Binary alloy on the close-packed bilayer, with V₁, V₁′, V₂, V₃ and V₃′

The infinite close-packed bilayer consists of the integer points (x, y, z) with z = 0 or 1 and x − y ≡ z mod 3, with metric R² = x² + xy + y² + 2z². Each site has an occupation n = 0 or 1, and H = Σ V nᵢnⱼ, counting each pair once, with couplings labelled by symmetry class. A solute atom has n = 1, and a host atom n = 0.

class | R² | example | pairs per site
1 | 3 | (0,0,0) to (1,1,0), Δz = 0 | 3
1′ | 3 | (0,0,0) to (1,0,1), Δz = ±1 | 3/2
2 | 6 | (0,0,0) to (0,2,1) | 3/2
3 | 9 | (0,0,0) to (3,0,0), Δz = 0 | 3
3′ | 9 | (0,0,0) to (2,1,1), Δz = ±1 | 3

Bound the least energy per site E₀ at each concentration θ from 0 to 1/3, for (V₁, V₁′, V₂, V₃, V₃′) = (10, 8, 5, 1, 1).

With spatial averages θ = ⟨n⟩ and P = ⟨nᵢnⱼ⟩, the energy per site is E = 3V₁P₁ + (3/2)V₁′P₁′ + (3/2)V₂P₂ + 3V₃P₃ + 3V₃′P₃′. An inequality that holds in every state of a small cluster can be averaged over all the cluster's symmetry images. That makes it a linear constraint on these moments in any configuration, periodic or not. Below, a, b, c, … are the values on a cluster's sites, in order, and brackets give the classes of their pairs. Coexisting domains of two structures attain the chord between their points (θ, E). Kanamori's method proves a chord to be E₀ by writing E minus the chord as a sum of nonnegative terms.

For (10, 8, 5, 1, 1), E = 30P₁ + 12P₁′ + (15/2)P₂ + 3P₃ + 3P₃′. A search of periodic cells suggests these structures, with moments (θ, P₁, P₁′, P₂, P₃, P₃′):
I: the pure host; (0, 0, 0, 0, 0, 0); E = 0
II: solute atoms only at (0,0,0), with periods (2,2,0), (−2,4,0) (8-site cell); (1/8, 0, 0, 0, 0, 0); E = 0
III: solute atoms only where 4x − y ≡ 0, 7 mod 18 (12-site cell); (1/6, 0, 0, 0, 0, 1/12); E = 1/4
IV: solute atoms only at (0,0,0), (1,3,1), with periods (2,2,0), (−2,4,0) (8-site cell); (1/4, 0, 1/12, 0, 0, 1/12); E = 5/4
V: solute atoms only where x ≡ 0 mod 3 (6-site cell); (1/3, 0, 1/9, 1/9, 1/3, 1/9); E = 7/2

Chord I–II is exact, as E = 30P₁ + 12P₁′ + (15/2)P₂ + 3P₃ + 3P₃′ ≥ 0.
On the 8-site cluster a (0,0,0), b (1,1,0), c (−1,2,0), d (0,3,0), e (1,0,1), f (−1,1,1), g (2,1,1), k (0,2,1), add these lines, whose means follow the arrows:
  −(a + b + c + d + e + f + g + k) → −8θ
  ab + ac + bc + bd + cd + ef + eg + ek + fk + gk → 10P₁
  ae + af + be + bg + bk + cf + ck + dk → 8P₁′
  ak + bf + ce + dg → 4P₂
  ad + fg → 2P₃
  ag + cg + de + df → 4P₃′
Over 2⁸ states the least sum is −1, so L₁ = 1 − 8θ + 10P₁ + 8P₁′ + 4P₂ + 2P₃ + 4P₃′ ≥ 0.
Chord II–III is exact, as E − (6θ − 3/4) = (3/4)L₁ + (45/2)P₁ + 6P₁′ + (9/2)P₂ + (3/2)P₃ ≥ 0.
On the regular octahedron a (0,0,0), b (1,1,0), c (−1,2,0), d (1,0,1), e (−1,1,1), f (0,2,1) [ab, ac, bc, de, df, ef in class 1; ad, ae, bd, bf, ce, cf in 1′; af, be, cd in 2], the integer N = a+b+c+d+e+f has ⟨N⟩ = 6θ and ⟨N²⟩ = 6θ + 12P₁ + 12P₁′ + 6P₂, so (N−1)(N−2) ≥ 0 gives L₂ = 1 − 6θ + 6P₁ + 6P₁′ + 3P₂ ≥ 0.
Chord III–IV is exact, as E − (12θ − 7/4) = (3/4)L₁ + L₂ + (33/2)P₁ + (3/2)P₂ + (3/2)P₃ ≥ 0.
On the rhombus a (2,−1,0), b (0,0,0), c (3,0,0), d (1,1,0) [ab, ac, ad, bd, cd in 1; bc in 3], N = a+b+c+d has ⟨N⟩ = 4θ and ⟨N²⟩ = 4θ + 10P₁ + 2P₃, so (N−1)(N−2) ≥ 0 gives L₃ = 1 − 4θ + 5P₁ + P₃ ≥ 0.
On the sites of L₁, add:
  −2(a + b + c + d + e + f + g + k) → −16θ
  ab + ac + bc + bd + cd + ef + eg + ek + fk + gk → 10P₁
  ae + af + be + bg + bk + cf + ck + dk → 8P₁′
  ak + bf + ce + dg → 4P₂
  ad + fg → 2P₃
  ag + cg + de + df → 4P₃′
Over 2⁸ states the least sum is −3, so L₄ = 3 − 16θ + 10P₁ + 8P₁′ + 4P₂ + 2P₃ + 4P₃′ ≥ 0.
On a (2,−1,0), b (0,0,0), c (3,0,0), d (1,1,0), e (−1,2,0), f (0,3,0), g (1,0,1), k (−1,1,1), l (0,2,1), add:
  −(c + g + k + l) − 2(a + e) − 3(b + d) → −14θ
  3bd + 2(ab + ac + ad + be + de + ef) + cd + df + gk + gl + kl → 20P₁
  bg + bk + dg + dl + ek − fl → 4P₁′
  bl + dk + eg → 3P₂
  ae + bc + bf − cf → 2P₃
  al + cl → 2P₃′
Over 2⁹ states the least sum is −3, so L₅ = 3 − 14θ + 20P₁ + 4P₁′ + 3P₂ + 2P₃ + 2P₃′ ≥ 0.
On a (0,0,0), b (1,1,0), c (−1,2,0), d (2,2,0), e (0,3,0), f (1,0,1), g (−1,1,1), k (2,1,1), l (0,2,1), m (1,3,1), add:
  −(a + d + g + m) − 2(b + c + e + f + k + l) → −16θ
  ab + ac + bc + bd + be + ce + de + fg + fk + fl + gl + kl + km + lm → 14P₁
  af + ag + bf + bk + bl + cg + cl + dk + dm + el + em → 11P₁′
  2(cf + ek) + al + bg + bm + dl → 8P₂
  ck + ef → 2P₃′
Over 2¹⁰ states the least sum is −3, so L₆ = 3 − 16θ + 14P₁ + 11P₁′ + 8P₂ + 2P₃′ ≥ 0.
Chord IV–V is not proved: E − (27θ − 199/36) = (11/18)L₂ + (7/6)L₃ + (1/4)L₄ + (2/3)L₅ + (1/3)L₆ ≥ 0 falls 1/36 short.

The formation energies E − (111/2)θ are −111/16 (II), −9 (III), −101/8 (IV) and −15 (V). A linear program at fixed θ also bounds E₀, starting from the range that the one-site moment leaves each term alone (Fréchet's inequalities). The table gives its bound at the θ of II, III, IV and V as larger clusters are admitted, and the worst gap there, relative to the 8/3 by which V beats a random arrangement with the same θ, which has E = 37/6.

θ | 1/8 | 1/6 | 1/4 | 1/3 | gap
each term alone (Fréchet) | 0 | 0 | 0 | 0 | 131%
plus L on ≤ 4 sites | 0 | 0 | 0 | 1 | 94%
plus L on ≤ 6 sites | 0 | 0 | 1 | 3 | 19%
plus L on ≤ 8 sites | 0 | 1/4 | 5/4 | 13/4 | 9.4%
plus L on ≤ 9 sites | 0 | 1/4 | 5/4 | 17/5 | 3.8%
plus L on ≤ 10 sites | 0 | 1/4 | 5/4 | 125/36 | 1.0%

The searches whose results were kept took 0.6 s, with candidate clusters and inequalities already listed.